Delsarte–Yudin and Cohn–Woo three-point bounds for 33 particles on the sphere S¹⁴ with the Yukawa repulsion exp(−r)/r

N = 33 classical particles lie on the unit sphere in ℝ¹⁵, and r is the chord between two. The energy E sums exp(−r)/r over all 528 pairs, and E₀ is its minimum.

Bounds are rounded outwards (lower ones down, upper ones up). The percentages that pairs and triples leave or close come from the printed bounds.

Write exp(−r)/r as f(t), with t = x·y = 1 − r²/2. The zonal polynomials of S¹⁴ are P₁ = t, P₂ = (15t² − 1)/14, P₃ = (17t³ − 3t)/14, P₄ = (323t⁴ − 102t² + 3)/224, … By the addition theorem, each structure factor S_k = 1 + (2/33) Σ_pairs P_k(t) is a sum of squares. For h = Σ c_k P_k,
E = 544.5 c₀ − 16.5 h(1) + Σ_pairs (f − h) + 16.5 Σ_(k≥1) c_k S_k,
so E₀ ≥ 544.5 c₀ − 16.5 h(1) if h ≤ f and c₁, c₂, … ≥ 0.

Where should h touch f? The uniform moments are ⟨t^j⟩ = 0, 1/15, 0, 1/85, … If S₁ to S_m vanished, a particle's 32 partners would have Σ t^j = 33⟨t^j⟩ − 1 = −1, 6/5, −1, −52/85, … up to j = m. Rule m, the Gauss or Radau quadrature for these sums, puts w partners at each root t of a polynomial. As f's derivatives are nonnegative, its Hermite interpolant there is an h ≤ f. Each has c_k ≥ 0, and proves E₀ ≥ 16.5 Σ w f. The last column is the rule's own 1 + Σ w P_(m+1)(t), which no real configuration can make negative. All entries are calculated from the unrounded t and w.
m | polynomial | t (w) | f(t) | lower bound | S_(m+1)
1 | 32t + 1 | −1/32 (32) | 0.1656 | 87.44 | −1.3
2 | (t + 1)(155t − 1) | −1 (1.2), 0.006 (30.8) | 0.06767, 0.1733 | 89.391 | −0.24
3 | 85t² + 70t − 1 | −0.838 (1.7), 0.014 (30.3) | 0.07670, 0.1749 | 89.571 | 2.1
At m = 4, the rule has a root outside (−1, 1). Rule 3 has S₅ = 0.53, S₆ = 1.2, S₇ = 0.77, S₈ = 1.2, S₉ = 0.94, and nothing negative up to k = 16, so by duality those degrees add nothing.

For an explicit h of degree 3, round the nodes to −0.8, −0.8, 0, 0 (doubled where h is tangent). Calculated unrounded and shown to 6 decimals, f's divided differences are
order 0: 0.079037, 0.079037, 0.171909, 0.171909
order 1: 0.063611, 0.11609, 0.207513
order 2: 0.065599, 0.114279
order 3: 0.06085
h = 0.079037 + 0.063611(t + 0.8) + 0.065599(t + 0.8)² + 0.06085(t + 0.8)²t
= 0.171909 + 0.207513t + 0.162959t² + 0.06085t³
= 0.182773 + 0.218251 P₁ + 0.152095 P₂ + 0.050112 P₃.
Here f − h = (t + 0.8)²t² f⁽⁴⁾(ξ)/24 ≥ 0, h(1) = 0.60323 and E₀ ≥ 89.56.

Could real particles follow rule 3? Call its shells A, B. The polynomials ℓ_a = Σ ℓ_ak P_k that are 1 on shell a and 0 on the others are 0.0165 − 1.1742 P₁, 0.9835 + 1.1742 P₁. Sums of their products would be uniform averages, so a pair in shell c, at t, would carry 33 Σ ℓ_ak ℓ_bk P_k(t)/n_k − ℓ_a(1)δ_bc − ℓ_b(1)δ_ac triangles with the other sides a and b, where n_k = 1, 15 counts harmonics. The table uses the unrounded t and ℓ.
ab on c | Gram determinant | count
AA on A | −2.28 | −0.216
AB on A | −0.384 | 0.918
BB on A | 0.298 | 29.38
AA on B | −0.384 | 0.052
AB on B | 0.298 | 1.65
BB on B | 0.999 | 27.648
The count is negative for AA on A. The count is positive, although a negative determinant forbids the triangle, for AB on A and AA on B. About one particle, each of its B partners would see others at azimuthal cosines −0.838 (×1.65), 0.014 (×27.648), so (from the unrounded values) their structure factors on S¹³ would start 0, 0, 0.04, 2.08, 0.56, 1.19.

For three distinct particles x, y, z let u = x·y, v = x·z, p = y·z − uv and q = (1 − u²)(1 − v²). The zonal polynomials of the azimuths about x become Q₀ = 1, Q₁ = p, Q₂ = (14p² − q)/13, Q₃ = (16p³ − 3pq)/13, Q₄ = (96p⁴ − 32p²q + q²)/65, Q₅ = (24p⁵ − 12p³q + pq²)/13, … Averaged over triples, M_k[i, j] = 31⟨u^i v^j Q_k⟩ + ⟨u^(i+j) (1 − u²)^k⟩ is positive semidefinite, by the same addition theorem, and the Gram determinant requires q ≥ p². A semidefinite program adds this up to total degree D, and interval arithmetic verifies its bound.
D | moments | nearest shells t (w) with w > 0.06, uncertified | lower bound | seconds
6 | 22 | −1 (0.4), −0.77 (1.4), 0.01 (30.2), 0.39 (0.1) | 89.606 | 0.4
8 | 40 | −1 (0.2), −0.89 (1.1), −0.21 (2.4), 0.02 (28.3) | 89.6741 | 0.98
10 | 66 | −1 (0.7), −0.79 (0.6), −0.33 (0.4), −0.02 (24.9), 0.13 (5.4) | 89.6936 | 2.2
12 | 101 | …, −0.96 (0.2), −0.72 (0.3), −0.08 (10.6), 0.04 (19.1), 0.21 (1.2) | 89.7038 | 5.7
14 | 146 | …, −0.77 (0.3), −0.25 (0.4), −0.06 (14.9), 0.06 (15.1), 0.25 (0.5) | 89.7057 | 17
16 | 203 | …, −0.31 (0.1), −0.07 (13.4), 0.05 (16.6), 0.22 (0.6), 0.3 (0.1) | 89.7058 | 32

The best of 1000 numerical descents has, numerically, 2 kinds of site (28 + 5). Its pairs lie at t = −1 (×14), −0.809 (×5), −1/13 (×182), 0 (×140), 1/13 (×182), 0.309 (×5), where f = 0.06767, 0.07847, 0.1570, 0.1719, 0.1891, 0.2625 (at the unrounded t). Its verified energy gives 89.7058 ≤ E₀ ≤ 89.7248. Random positions average 99.159, so the correlation energy (the amount that the upper bound saves) is 9.434. Pairs alone leave 1.6% of the correlation energy. Triples close 22.8% of that at D = 6, 67.0% at D = 8, 79.7% at D = 10, 86.3% at D = 12, 87.6% at D = 14 and 87.6% at D = 16, leaving 0.20%.

At D = 8 the gain over pairs (uncertified) falls to 55% without M₀, 32% without M₁ and 61% without M₂. It stays above 95% without any one of q ≥ p², M₃ and M₄. At D = 16, S₁ to S₅ are 0, 0.0020, 0.0042, 2.3, 0.094 in the relaxed optimum (where 0 means under 10⁻⁴) and 0, 0.0067, 0, 2.3, 0.084 in the trial. On the trial, the certificate's slack comes from M₂ (95%) and smaller terms (5%). No pair's slack can exceed the gap, so interval bounds on it show that a ground state has every r ≥ 0.45.